The ¹K terms of g¹⁴ with Coulomb repulsion on a sphere: a test of Hund's first rule by pair counting

14 electrons occupy the 18 states of one l = 4 shell, without spin–orbit coupling. With n_λ the number of pairs of orbital angular momentum λ,
H = 100 n₀ + 17 n₁ + 20 n₂ − 7 n₃ − n₄ − 17 n₅ − 6 n₆ − 18 n₇ + 20 n₈,
scaled and rounded from Coulomb repulsion on a sphere's surface, less its monopole part. Bound E, the lowest of the three ¹K terms, and compare it with the term that Hund's rules pick.

Bounds are rounded outwards (lower ones down, upper ones up), the certificate's collected terms down, and the distance to Hund's term up. Gaps and percentages come from the printed numbers.

Hund's term ⁵N occurs once and contains the determinant with m = 4, …, −4 up and m = 4, 3, 2, 1, 0 down. That has n₀ = 5/9, n₁ = 5, n₂ = 25/9, n₃ ≈ 12.17, n₄ = 5, n₅ ≈ 20.02, n₆ = 65/9, n₇ ≈ 28.81 and n₈ = 85/9, so, from the unrounded numbers, E(⁵N) ≈ −607.43.

Minimizing ⟨H⟩ over mean n_λ ≥ 0, under conditions that every state obeys, bounds E from below. Of the 91 pairs, spin 0 makes Y = n₁ + n₃ + n₅ + n₇ = S(S + 1)/2 + 3·14·12/8 = 63 triplets. L = 7 fixes X = 2 n₁ + 6 n₂ + 12 n₃ + 20 n₄ + 30 n₅ + 42 n₆ + 56 n₇ + 72 n₈ at 56 + 14·12·20 = 3416. So E ≥ −1252.5, at n₅ = 644/13, n₆ = 28 and n₇ = 175/13. The squares of the charge and spin multipoles of rank k ≤ 8 can't be negative: G_k = 14 + 2 Σ R_k n_λ ≥ 0 and G′_k = 42 + 2 (Σ_(λ odd) − 3 Σ_(λ even)) R_k n_λ ≥ 0, with the 6j symbol R_k = 9(−1)^λ{4 4 λ; 4 4 k}. The four holes form pairs too. In a channel of w = 2λ + 1 (singlet) or 3(2λ + 1) (triplet) states, reordering the operators counts h_λ = n_λ + w(1 − 2·14/18) ≥ 0 of them, so n₀ ≥ 5/9, n₁ ≥ 5, n₂ ≥ 25/9, n₃ ≥ 35/3, n₄ ≥ 5, n₅ ≥ 55/3, n₆ ≥ 65/9, n₇ ≥ 25 and n₈ ≥ 85/9. With v particles unpaired (the seniority), the quasi-spin Casimir gives n₀ = (14 − v)(6 − v)/36. Only v = 4 occurs here, so n₀ = 5/9.

Each step imposes the violated condition that raises the bound most. Only the closest runners-up are named, and bounds come from the unrounded minima.
1. G₂ = 14 + (1540 n₀ + 1309 n₁ + 883 n₂ + 334 n₃ − 230 n₄ − 665 n₅ − 791 n₆ − 392 n₇ + 784 n₈)/770 is −64.4 there. Imposing G₂ ≥ 0 gives E ≥ −825.7, at n₃ ≈ 21.12, n₄ ≈ 23.05, n₇ ≈ 41.88 and n₈ ≈ 4.95. In its place, n₈ ≥ 85/9 would give −996.1, G′₆ (which was −36) would give −1085.1 and n₁ ≥ 5 would give −1087.9.
2. G₄ = 14 + (2002 n₀ + 1001 n₁ − 299 n₂ − 949 n₃ − 467 n₄ + 581 n₅ + 721 n₆ − 784 n₇ + 196 n₈)/1001 is −48.6 there. Imposing G₄ ≥ 0 gives E ≥ −648.1, at n₁ = 989/90, n₃ = 266/15, n₆ ≈ 25.14, n₇ = 617/18 and n₈ = 257/90. In its place, n₅ ≥ 55/3 would give −692.8, n₈ ≥ 85/9 would give −738.8 and G′₇ (which was −34) would give −740.4.
3. Imposing n₀ ≥ 5/9 gives E ≥ −613.8, at n₀ = 5/9, n₁ ≈ 10.51, n₃ ≈ 17.62, n₆ ≈ 24.84, n₇ ≈ 34.87 and n₈ ≈ 2.60. In its place, n₅ ≥ 55/3 would give −626.4.
4. Imposing n₅ ≥ 55/3 gives E ≥ −592.1, at n₀ = 5/9, n₁ ≈ 0.292, n₃ ≈ 26.29, n₅ = 55/3, n₆ ≈ 14.63, n₇ ≈ 18.08 and n₈ ≈ 12.82. In its place, n₈ ≥ 85/9 would give −599.3.
5. Imposing n₂ ≥ 25/9 gives E ≥ −587.7, at n₀ = 5/9, n₁ ≈ 0.978, n₂ = 25/9, n₃ ≈ 22.01, n₅ = 55/3, n₆ ≈ 13.57, n₇ ≈ 21.68 and n₈ ≈ 11.10. In its place, n₁ ≥ 5 would give −590.0.
6. Imposing n₁ ≥ 5 gives E ≥ −585.8, at n₀ = 5/9, n₁ = 5, n₂ = 25/9, n₃ ≈ 11.13, n₄ ≈ 8.61, n₅ = 55/3, n₆ ≈ 7.35, n₇ ≈ 28.54 and n₈ ≈ 8.70. In its place, G₇ (which was −13) would give −586.5.
7. Imposing n₈ ≥ 85/9 gives E ≥ −581.1, at n₀ = 5/9, n₁ = 5, n₂ = 25/9, n₃ ≈ 7.72, n₄ ≈ 12.54, n₅ ≈ 21.63, n₆ ≈ 2.68, n₇ ≈ 28.65 and n₈ = 85/9. In its place, n₃ ≥ 35/3 would give −582.3.
8. Imposing n₃ ≥ 35/3 gives E ≥ −569.0, at n₀ = 5/9, n₁ = 5, n₂ = 25/9, n₃ = 35/3, n₄ = 656/99, n₅ ≈ 19.96, n₆ = 851/99, n₇ ≈ 26.38 and n₈ = 85/9. In its place, G₅ (which was −10) would give −571.6.
Now all 25 hold. For a certificate, subtract the conditions with rounded multipliers, collect terms, and give all 91 pairs the lowest coefficient:
H ≥ H − 4.038 G₂ − 89.85 h₀ − 13.85 h₂ − 21.03 h₁ − 20.55 h₈ − 3.077 h₃ + 12.78 (Y − 63) + 0.09353 (X − 3416)
≥ −757.650 + 2.074 n₀ + 2.072 n₁ + 2.080 n₂ + 2.073 n₃ + 2.076 n₄ + 2.073 n₅ + 2.076 n₆ + 2.073 n₇ + 2.072 n₈
≥ −757.650 + 91·2.072 ≥ −569.1. The unrounded certificate, which isn't printed, proves the stronger −569.0.

The best ¹K vector in 40 determinants, with n_λ ≈ 0.56, 5.03, 2.87, 12.69, 5.94, 19.80, 8.15, 25.48, 10.48, gives E ≤ −530.7. Its excess of 38.4 over −569.1 comes from the certificate's terms (multiplier times value in the unrounded state), led by 20.55·1.04 for h₈ (56%), 4.038·2.91 for G₂ (31%), 3.077·1.02 for h₃ (8%) and 13.85·0.0966 for h₂ (3%). The linear program (5 ms) leaves a gap of 50% of 76.8, that vector's distance to ⁵N. For O cubic in the fermion operators, O†O + OO† ≥ 0 has no three-body part. These T1 and T2 conditions (0.1 s) raise the bound to −564.1 (gap 43%).
So 43.3 ≤ E − E(⁵N) ≤ 76.8, with the lower bound from the run with T1 and T2, whose own certificate isn't printed. The ¹K terms obey Hund's first rule, as is proved from step 4 on.

Lower and upper bounds on the lowest term of each of these types, measured from ⁵N:
term | how many | linear program | + T1, T2 | at most
¹F | 2 | 42.6 | 49.1 | 60.3
¹G | 6 | 41.8 | 48.1 | 63.1
¹H | 3 | 40.9 | 46.7 | 59.6
¹I | 6 | 39.7 | 45.2 | 56.1
¹K | 3 | 38.4 | 43.3 | 76.8
¹L | 5 | 36.9 | 41.2 | 48.2
¹M | 2 | 35.3 | 38.9 | 60.7
¹N | 3 | 33.4 | 38.6 | 60.3
¹O | 1 | 35.0 | 44.3 | 71.2